Temple's inequality for the transverse-field Ising model on a bow tie

The bonds ⟨ij⟩ are 1–2, 1–3, 2–3, 3–4, 3–5, 4–5. With Pauli matrices, H = Σ J ZᵢZⱼ − Σ h Xᵢ. Enclose the lowest eigenvalue E₀ for
  (a) J = −1; h = 2
  (b) J = 1 on 1–2, 4–5 and −1 elsewhere; h = 2 on site 3 and 1 elsewhere
  (c) J = −1 on 1–2, 4–5 and −2 elsewhere; h = 1 on site 3 and 2 elsewhere

Bounds on energies and overlaps are rounded outwards (lower ones down, upper ones up). Percentages come from the rounded numbers as printed.

(a) No off-diagonal element is positive, so by Perron–Frobenius some ground state is nonnegative and has every symmetry. Up to the site permutations (1 4 2 5) and (1 2), and flipping all spins, the amplitudes (with their weights) are ψ₁ on ↑↑↑↑↑ (2), ψ₂ on ↓↑↑↑↑ (8), ψ₃ on ↑↑↓↑↑ (2), ψ₄ on ↓↓↑↑↑ (4), ψ₅ on ↓↑↓↑↑ (8), ψ₆ on ↓↑↑↓↑ (8). The weight w counts the configurations that share an amplitude. H is symmetric for the squared norm Σ wψ², and ⟨H⟩ = Σ wψ(Hψ)/Σ wψ². On the amplitudes, H acts as
  (Hψ)₁ = −6ψ₁ − 8ψ₂ − 2ψ₃
  (Hψ)₂ = −2ψ₁ − 2ψ₂ − 2ψ₄ − 2ψ₅ − 4ψ₆
  (Hψ)₃ = −2ψ₁ + 2ψ₃ − 8ψ₅
  (Hψ)₄ = −4ψ₂ − 4ψ₄ − 4ψ₅
  (Hψ)₅ = −2ψ₂ − 2ψ₃ − 2ψ₄ + 2ψ₅ − 4ψ₆
  (Hψ)₆ = −4ψ₂ − 4ψ₅

Delete row and column 2. What is left maps (5, 4, 4, 3, 2) to (−38, −26, −28, −18, −12), so none of its levels is below the smallest entry-by-entry ratio of the second vector to the first (Barta). By interlacing, the second level of these equations is at least β = −38/5. Then ⟨(H − E₀)(H − β)⟩ ≥ 0 gives E₀ ≥ ⟨H⟩ − σ²/(β − ⟨H⟩), for a state of variance σ² with ⟨H⟩ < β (Temple), while E₀ ≤ ⟨H⟩.

ψ = (4, 2, 1, 2, 1, 1) has Hψ = (−42, −22, −14, −20, −12, −12), and
  ⟨ψ|ψ⟩ = 32 + 32 + 2 + 16 + 8 + 8 = 98
  ⟨ψ|Hψ⟩ = −336 − 352 − 28 − 160 − 96 − 96 = −1068
  ⟨Hψ|Hψ⟩ = 3528 + 3872 + 392 + 1600 + 1152 + 1152 = 11696
So ⟨H⟩ = −1068/98 = −534/49 ≤ −10.8979 and σ² = 11696/98 − (1068/98)² ≈ 0.5814. In terms of the three sums, Temple's bound is (β⟨ψ|Hψ⟩ − ⟨Hψ|Hψ⟩)/(β⟨ψ|ψ⟩ − ⟨ψ|Hψ⟩), so E₀ ≥ [−(38/5)·(−1068) − 11696]/[−(38/5)·98 + 1068] = −2237/202 ≥ −11.0743.

ψ = (13, 7, 4, 6, 4, 4) has Hψ = (−142, −76, −50, −68, −42, −44), and
  ⟨ψ|ψ⟩ = 338 + 392 + 32 + 144 + 128 + 128 = 1162
  ⟨ψ|Hψ⟩ = −3692 − 4256 − 400 − 1632 − 1344 − 1408 = −12732
  ⟨Hψ|Hψ⟩ = 40328 + 46208 + 5000 + 18496 + 14112 + 15488 = 139632
So ⟨H⟩ = −12732/1162 = −6366/581 ≤ −10.9569 and σ² = 139632/1162 − (12732/1162)² ≈ 0.1100. Then E₀ ≥ [−(38/5)·(−12732) − 139632]/[−(38/5)·1162 + 12732] ≥ −10.9898. This state's squared overlap with the ground state is at least (β − ⟨H⟩)/(β − E₀) (Eckart), and so by the lower bound at least 0.990.

Hence −10.9898 ≤ E₀ ≤ −10.9569, a gap of 0.66% of the trial energy's depth below the best unsymmetrized configuration (at −6). Numerically (uncertified) E₀ ≈ −10.9645, so the lower bound has 77% of the slack.

(b) Now
  (Hψ)₁ = −2ψ₁ − 4ψ₂ − 2ψ₃
  (Hψ)₂ = −ψ₁ − 2ψ₂ − ψ₄ − 2ψ₅ − 2ψ₆
  (Hψ)₃ = −2ψ₁ + 6ψ₃ − 4ψ₅
  (Hψ)₄ = −2ψ₂ − 2ψ₅
  (Hψ)₅ = −2ψ₂ − ψ₃ − ψ₄ + 2ψ₅ − 2ψ₆
  (Hψ)₆ = −2ψ₂ − 2ψ₅ − 4ψ₆

Delete row and column 2. What is left maps (1, 1, 1, 2, 5) to (−4, −4, −4, −8, −24), so β = −24/5.

ψ = (3, 4, 1, 2, 2, 4) has Hψ = (−24, −25, −8, −12, −15, −28), and
  ⟨ψ|ψ⟩ = 18 + 128 + 2 + 16 + 32 + 128 = 324
  ⟨ψ|Hψ⟩ = −144 − 800 − 16 − 96 − 240 − 896 = −2192
  ⟨Hψ|Hψ⟩ = 1152 + 5000 + 128 + 576 + 1800 + 6272 = 14928
So ⟨H⟩ = −2192/324 = −548/81 ≤ −6.7654 and σ² = 14928/324 − (2192/324)² ≈ 0.3030. Then E₀ ≥ [−(24/5)·(−2192) − 14928]/[−(24/5)·324 + 2192] = −1377/199 ≥ −6.9196.

ψ = (9, 9, 3, 4, 5, 10) has Hψ = (−60, −61, −20, −28, −35, −68), and
  ⟨ψ|ψ⟩ = 162 + 648 + 18 + 64 + 200 + 800 = 1892
  ⟨ψ|Hψ⟩ = −1080 − 4392 − 120 − 448 − 1400 − 5440 = −12880
  ⟨Hψ|Hψ⟩ = 7200 + 29768 + 800 + 3136 + 9800 + 36992 = 87696
So ⟨H⟩ = −12880/1892 = −3220/473 ≤ −6.8076 and σ² = 87696/1892 − (12880/1892)² ≈ 0.0074. Then E₀ ≥ [−(24/5)·(−12880) − 87696]/[−(24/5)·1892 + 12880] = −8085/1187 ≥ −6.8113. This state's squared overlap with the ground state is at least 0.998.

Hence −6.8113 ≤ E₀ ≤ −6.8076, a gap of 0.077% of the trial energy's depth below the best unsymmetrized configuration (at −2). Numerically E₀ ≈ −6.80878, so the lower bound has 68% of the slack.

(c) Now
  (Hψ)₁ = −10ψ₁ − 8ψ₂ − ψ₃
  (Hψ)₂ = −2ψ₁ − 4ψ₂ − 2ψ₄ − ψ₅ − 4ψ₆
  (Hψ)₃ = −ψ₁ + 6ψ₃ − 8ψ₅
  (Hψ)₄ = −4ψ₂ − 3ψ₄ − 4ψ₅
  (Hψ)₅ = −ψ₂ − 2ψ₃ − 2ψ₄ + 4ψ₅ − 4ψ₆
  (Hψ)₆ = −4ψ₂ − 4ψ₅ + ψ₆

Delete row and column 1. What is left maps (3, 2, 3, 2, 2) to (−28, −4, −29, −13, −18), so β = −29/3.

ψ = (4, 1, 0, 1, 0, 0) has Hψ = (−48, −14, −4, −7, −3, −4), and
  ⟨ψ|ψ⟩ = 32 + 8 + 4 = 44
  ⟨ψ|Hψ⟩ = −384 − 112 − 28 = −524
  ⟨Hψ|Hψ⟩ = 4608 + 1568 + 32 + 196 + 72 + 128 = 6604
So ⟨H⟩ = −524/44 = −131/11 ≤ −11.9090 and σ² = 6604/44 − (524/44)² ≈ 8.2645. Then E₀ ≥ [−(29/3)·(−524) − 6604]/[−(29/3)·44 + 524] = −577/37 ≥ −15.5946.

ψ = (15, 5, 1, 3, 1, 2) has Hψ = (−191, −65, −17, −33, −17, −22), and
  ⟨ψ|ψ⟩ = 450 + 200 + 2 + 36 + 8 + 32 = 728
  ⟨ψ|Hψ⟩ = −5730 − 2600 − 34 − 396 − 136 − 352 = −9248
  ⟨Hψ|Hψ⟩ = 72962 + 33800 + 578 + 4356 + 2312 + 3872 = 117880
So ⟨H⟩ = −9248/728 = −1156/91 ≤ −12.7032 and σ² = 117880/728 − (9248/728)² ≈ 0.5493. Then E₀ ≥ [−(29/3)·(−9248) − 117880]/[−(29/3)·728 + 9248] ≥ −12.8842. This state's squared overlap with the ground state is at least 0.943.

Hence −12.8842 ≤ E₀ ≤ −12.7032, a gap of 6.7% of the trial energy's depth below the best unsymmetrized configuration (at −10). Numerically E₀ ≈ −12.7365, so the lower bound has 82% of the slack.